Ground state of 15 particles with the inverse-cube repulsion 1/r³ in a 2D harmonic trap

15 identical classical particles move in 2 dimensions, each with the energy U = ρ²/2 at distance ρ from the centre. Each of the 105 pairs adds v = 1/r³, with r the straight-line distance. Enclose the lowest energy E₀ over all configurations.

Bounds are rounded outwards (lower ones down, upper ones up). Gaps come from the printed bounds.

The tangent in r² at r = 2.15 gives v ≥ 0.25155 − 0.032652r² (rounded outwards). As Σ_pairs r² ≤ 15 Σρ², each particle is left with U − 0.48978ρ² ≥ 0, and E₀ ≥ 26.4. A regular 15-gon at ρ = 2.2 has the distances 0.915, 1.79, 2.586, 3.27, 3.811, 4.185, 4.376. Unrounded, they give v = 1.306, 0.1745, 0.05781, 0.02860, 0.01807, 0.01365, 0.01193, with U = 2.42, so E₀ ≤ 60.5.

The best of 600 numerical descents (5 mirror lines), with its particles grouped by ρ, and with distances and energies from the unrounded positions:
particles | ρ | azimuths φ (°) | nearest r | ΣU | Σv within
5 | 0.97 | 36 108 180 252 324 | 1.14 | 2.3523 | 4.1680
10 | 2.06 to 2.27 | 0 36 72 108 144 180 216 252 288 324 | 1.3 to 1.35 | 23.5364 | 5.0789
Pairs between rows add 8.0121. The total, verified and rounded up, gives E₀ ≤ 43.148.

Let K(x, x′) = Σ_m K_m(ρ, ρ′) cos m(φ − φ′). If each K_m is a positive semidefinite form in a few functions of ρ, then Σ_ij K, with i = j included, is a sum of squares. Subtracting it and sharing the one-body terms among the pairs gives E₀ ≥ 105 min [v − 2K(x, x′) + W(x) + W(x′)] with W = [U − K(x, x)]/14. With functions adapted to the trial configuration above, a semidefinite program picks K at sampled positions, and the minimum is then bounded rigorously on small cells, and far out by the growth of U. Its dual, the relaxed optimum, is a pair distribution that no configuration need have. The table gives its (uncertified) particle count and mean ρ in zones cut midway between the rows above. Gaps are relative to 15a|v′(a)| = 20.5, with a = 1.30 the median nearest distance.
functions for m = 0, 1, … | relaxed optimum | lower bound | gap | seconds
3 1 1 1 | 11.7 at 1.11, 3.3 at 2.37 | 30.4 | 62% | 5.3
4 2 2 1 1 1 | 3.66 at 0.69, 11.34 at 1.85 | 37.52 | 27% | 5.4
5 3 3 3 2 2 1 1 1 | 5.86 at 1.02, 9.14 at 2.14 | 41.88 | 6.2% | 6.2
7 5 5 4 4 3 3 2 2 2 1 1 1 | 5.66 at 1, 9.34 at 2.2 | 42.967 | 0.88% | 8.3
9 7 7 6 6 5 5 5 4 4 3 3 2 2 2 1 1 1 | 5.3 at 0.97, 9.7 at 2.18 | 43.082 | 0.32% | 22

A harmonic costs nothing on a thin ring where its own sum vanishes. On the trial's largest row, the unrounded angles give Σ_ij cos m(φ − φ′) = 0, 0, 0, 0, 0, 0, 0, 0, 0, 100, 0, 0, 0, 0 for m = 1 to 14. Of the best kernel's gap of 0.066 (with shares from unrounded values), 27% is the trial's Σ_ij K, led by m = 0 (24%). Passing from sampled positions to whole cells loses 36%, and the rest is pairs above the minimum.

The number n of particles with ρ < 1.5 is 5 in the trial and 5.3 in the best kernel's relaxed optimum. Once n is fixed, pairs with two, one or no particles there can have separate minima. For n = 5 a new kernel gives 10 × 0.408393 + 50 × 0.409737 + 45 × 0.410959 ≥ 43.063. One more kernel is made for n = 0 to 4 together and one for n = 6 to 15 together (77 s in all), and each n takes the best bound from any kernel, the earlier ones included:
n | E, at least
0 to 2 | 43.365
3 | 43.267
4 | 43.157
5 | 43.082
6 | 43.110
7 | 43.173
8 to 15 | 43.233
Bounds above 43.148 rule out all but n = 5 and 6 for a ground state. In all, 43.082 ≤ E₀ ≤ 43.148, a gap of 0.32% against the tangent's 82%.